Frustrated array of π junctions on the triangular lattice: moment bootstrap

On the infinite triangular lattice, each site has a phase θ and an integer charge n = −i∂/∂θ. A site has 6 neighbours. With θ_ij = θ_i − θ_j,
H = ½ Σ n_i² + (3/2) Σ_⟨ij⟩ cos θ_ij.
Bound the ground-state energy per site, e.

Bounds and proved ranges are rounded outwards (lower ends down, upper ends up). Gaps come from the rounded bounds.

A first lower bound is an uncertainty relation. Let C + iS = −(3/2) Σ_j exp i(θ − θ_j) around a site, so that C² + S² ≤ 81. For A = n − i(0.2)S, A†A ≥ 0 reads n² ≥ 0.2C − 0.04S². A site's energy is at least ½n² − ½C ≥ 0.02C² − 0.4C − 1.62, so e ≥ −3.62.

Trial states give the upper bounds −1.252 from a mean-field product with |⟨exp iθ⟩| = 0.87; −1.262 from a product of clusters of 3 sites.

The bootstrap works with the moments of a large periodic lattice's ground state, which stays a ground state when averaged over the space group, complex conjugation, the global phase and (θ, n) → (−θ, −n). Let 1 be a neighbour of site 0, with a prime for another such neighbour, and average over the choices. Products are Weyl-ordered. Then
e = ½⟨n²⟩ + (9/2)⟨cos(θ₀ − θ₁)⟩.
Minimizing this under constraints that the ground state obeys gives a lower bound. For any operators O, the matrix ⟨O†O′⟩ is positive (positivity), and ⟨[H, O]⟩ = 0 (stationarity). As no O can lower the energy, the matrix G(O, O′) = ½⟨O†[H, O′] + O′†[H, O]⟩ is positive too (stability). For example,
⟨[H, n₀ exp i(θ₀ − θ₁)]⟩ = 3/4 + (15/4)⟨cos(θ₁ − θ₁′)⟩ − ⟨n₀n₁ cos(θ₀ − θ₁)⟩ + ⟨n₀² cos(θ₀ − θ₁)⟩ − ¾⟨cos(2θ₀ − 2θ₁)⟩ − (15/4)⟨cos(2θ₀ − θ₁ − θ₁′)⟩ = 0
G(n, n) = −(9/2)⟨cos(θ₀ − θ₁)⟩
G(exp(iθ), exp(iθ)) = 1/2
G(n exp(iθ), n exp(iθ)) = 1/8 + (3/2)⟨n²⟩ − (9/2)⟨cos(θ₀ − θ₁)⟩
G(exp(iθ), n exp(iθ)) = 1/4 + ⟨n²⟩

The first rung is positivity for the operators 1, n₀, and n_j and exp ±iθ_0j for the 6 neighbours j of site 0. Later rungs add stationarity and stability, which grow with the moments in use, and these groups of operators (not counting any that the first rung has):
phases (19 operators): exp iθ within two steps
far (60 operators): n and exp iθ_ij on bonds with an end within one step
two-step (54 operators): exp iθ_ik for two-step paths ijk that contain site 0
doubles (12 operators): exp 2iθ_ij on bonds at site 0
kicks (38 operators): exp iθ_i times 1, n_i, n_j or exp iθ_ij on the same bonds
currents (24 operators): n_i exp ±iθ_ij there
Each dual certificate is checked in interval arithmetic. Its residual is controlled by a priori bounds from ⟨n²⟩ ≤ 9.0, which holds because e is at most the energy of n = 0.

Each row keeps the earlier constraints. Where there was a choice, the first column shows the gap that each candidate would leave, and the best was taken. Gaps to −1.262 are relative to the best trial state's gain over the state n = 0, which is 1.262.
gap if added | added | moments | largest matrix | e ≥ | gap | seconds (other candidates excluded)
– | first rung | 11 | 20 | −1.642 | 30% | 0.01
phases 30%, far 29%, two-step 17%, doubles 30%, kicks 16%, currents 17%, stationarity 30%, stability 30% | kicks | 33 | 38 | −1.470 | 16% | 0.02
phases 15%, far 13%, two-step 12%, doubles 16%, currents 16%, stationarity 16%, stability 16% | two-step | 86 | 74 | −1.419 | 12% | 0.08
phases 12%, far 12%, doubles 12%, currents 9.0%, stationarity 12%, stability 12% | currents | 97 | 98 | −1.375 | 9.0% | 0.1
phases 9.0%, far 8.1%, doubles 8.3%, stationarity 8.5%, stability 8.9% | far | 154 | 146 | −1.364 | 8.1% | 0.4
phases 8.1%, doubles 7.4%, stationarity 7.6%, stability 8.0% | doubles | 190 | 158 | −1.355 | 7.4% | 0.5
phases 7.4%, stationarity 7.2%, stability 7.3% | stationarity | 190 | 158 | −1.353 | 7.2% | 0.5
phases 7.2%, stability 6.7% | stability | 440 | 158 | −1.347 | 6.7% | 1
– | phases | 460 | 158 | −1.347 | 6.7% | 1
The last rung has 47 stationarity equations. Its gap is 9.1% without currents, 8.1% without two-step, 7.6% without far, 7.3% without stationarity, 7.2% without stability, 7.1% without doubles and still 6.7% without kicks or without phases.

Some optimal moments of the first and last rungs follow. They are uncertified, and quantities at an optimum use their unrounded values. Extremizing a moment on the last rung, with the energy held below the best trial state's, proves a range for it. A dash marks a first-rung moment that isn't in e.
moment | first rung | last rung | proved range
⟨n²⟩ | 0.53 | 0.82 | 0.66 to 1.01
⟨cos(θ₀ − θ₁)⟩ | −0.423 | −0.390 | −0.399 to −0.354
⟨n₀n₁⟩ | – | −0.10 | −0.18 to 0.05
⟨cos(2θ₀ − 2θ₁)⟩ | – | −0.18 | −0.23 to 0.02
At the last optimum, G(exp(iθ), n exp(iθ))² ≤ G(exp(iθ), exp(iθ)) G(n exp(iθ), n exp(iθ)) reads 1.07² ≤ 0.500 × 3.11. In all, −1.347 ≤ e ≤ −1.262. Fitted to the last rung's moments, the operator A ≈ n₀ + 0.59i Σ_j sin θ_0j + 0.096i Σ_j sin 2θ_0j has ⟨A†A⟩ = 0.026 before rounding, against 0.82 for its first term alone, so its square is a nearly tight constraint.

With kicks, two-step, currents, far and doubles added, at other Josephson couplings:
factor | e ≥ | trial state's e | ⟨n²⟩
1/4 | −0.186 | −0.112 | 0.04 to 0.60
1/2 | −0.534 | −0.450 | 0.17 to 0.90
2 | −3.18 | −3.07 | 0.73 to 1.85
4 | −7.08 | −6.93 | 1.16 to 2.72